Testing seven moments of four fermion modes

The c are fermion operators, and n = c†c. Does any state have these means?
  (a) ⟨n₁⟩ = 0.1, ⟨n₂⟩ = 0.9, ⟨n₃⟩ = 0.85, ⟨n₁n₃⟩ = 0, ⟨n₁c†₂c₄⟩ = 0.05, ⟨n₃c†₁c₂⟩ = 0, ⟨n₃c†₂c₄⟩ = −0.2
  (b) ⟨n₁⟩ = 0.45, ⟨n₂⟩ = 0.55, ⟨n₃⟩ = 0.7, ⟨n₁n₃⟩ = 0.2, ⟨n₁c†₂c₄⟩ = 0.1, ⟨n₃c†₁c₂⟩ = 0.3, ⟨n₃c†₂c₄⟩ = 0.15
  (c) ⟨n₁⟩ = 0.8, ⟨n₂⟩ = 0.32, ⟨n₃⟩ = 0.84, ⟨n₁n₃⟩ = 0.64, ⟨n₁c†₂c₄⟩ = 0, ⟨n₃c†₁c₂⟩ = 0.32, ⟨n₃c†₂c₄⟩ = 0.08
  (d) ⟨n₁⟩ = 0.3, ⟨n₂⟩ = 0.7, ⟨n₃⟩ = 0.1, ⟨n₁n₃⟩ = 0, ⟨n₁c†₂c₄⟩ = 0.4, ⟨n₃c†₁c₂⟩ = 0, ⟨n₃c†₂c₄⟩ = −0.2

(a) For A = x₁·n₁c₂ + x₂·n₂c₄ + x₃·n₃c₁ + x₄·n₃c₂ with real x, every state has ⟨A†A + AA†⟩ = xᵀMx ≥ 0 (the T2 condition). Here Mᵢⱼ is the real part of ⟨Oᵢ†Oⱼ + OⱼOᵢ†⟩, for the operators O in A. The given means are real, so the adjoint of each operator has the same mean:
  M₁₁ = ⟨n₁⟩; M₁₂ = −⟨n₁c†₂c₄⟩; M₁₃ = −⟨n₃c†₁c₂⟩; M₁₄ = ⟨n₁n₃⟩
  M₂₂ = ⟨n₂⟩; M₂₃ = 0; M₂₄ = −⟨n₃c†₂c₄⟩
  M₃₃ = ⟨n₃⟩; M₃₄ = 0
  M₄₄ = ⟨n₃⟩
With the given numbers, M = [[0.1, −0.05, 0, 0], [−0.05, 0.9, 0, 0.2], [0, 0, 0.85, 0], [0, 0.2, 0, 0.85]]. No principal 2 × 2 minor is negative. Completing squares,
  20xᵀMx = 17x₃² + (1/2)(2x₁ − x₂)² + (1/17)(4x₂ + 17x₄)² + (563/34)x₂².

No square has a negative coefficient, which proves nothing by itself. But the means are those of |1100⟩ + |1001⟩ + 4|0110⟩ + |0101⟩ + |0011⟩ (created in the order of the modes), of squared norm 20.

(b) With the given numbers, M = [[0.45, −0.1, −0.3, 0.2], [−0.1, 0.55, 0, −0.15], [−0.3, 0, 0.7, 0], [0.2, −0.15, 0, 0.7]]. Completing squares,
  20xᵀMx = (2/7)(−3x₁ + 7x₃)² + (1/11)(−2x₁ + 11x₂ − 3x₄)² + (1/1595)(38x₁ + 145x₄)² + (5237/1015)x₁².

The means pass, and are those of −|1100⟩ + 2|1010⟩ − 2|1001⟩ + 3|0110⟩ + |0101⟩ − |0011⟩, of squared norm 20.

(c) With the given numbers, M = [[0.8, 0, −0.32, 0.64], [0, 0.32, 0, −0.08], [−0.32, 0, 0.84, 0], [0.64, −0.08, 0, 0.84]]. Completing squares,
  25xᵀMx = (1/2)(4x₂ − x₄)² + (1/21)(−8x₁ + 21x₃)² + (1/82)(32x₁ + 41x₄)² + (3844/861)x₁².

The means pass, and are those of 2|1100⟩ + 4|1010⟩ + 2|0110⟩ − |0011⟩, of squared norm 25.

(d) With the given numbers, M = [[0.3, −0.4, 0, 0], [−0.4, 0.7, 0, 0.2], [0, 0, 0.1, 0], [0, 0.2, 0, 0.1]]. Completing squares,
  10xᵀMx = x₃² + (2x₂ + x₄)² + (1/3)(3x₁ − 4x₂)² − (7/3)x₂².

The squared forms are independent, so a negative coefficient makes xᵀMx negative for some x, and no state has these means. For example, A = n₁c₂ + n₂c₄ − n₃c₂ demands ⟨n₁⟩ + ⟨n₂⟩ + ⟨n₃⟩ − 2⟨n₁n₃⟩ − 2⟨n₁c†₂c₄⟩ + 2⟨n₃c†₂c₄⟩ ≥ 0, but 0.3 + 0.7 + 0.1 − 2·0.4 + 2·(−0.2) = −0.1.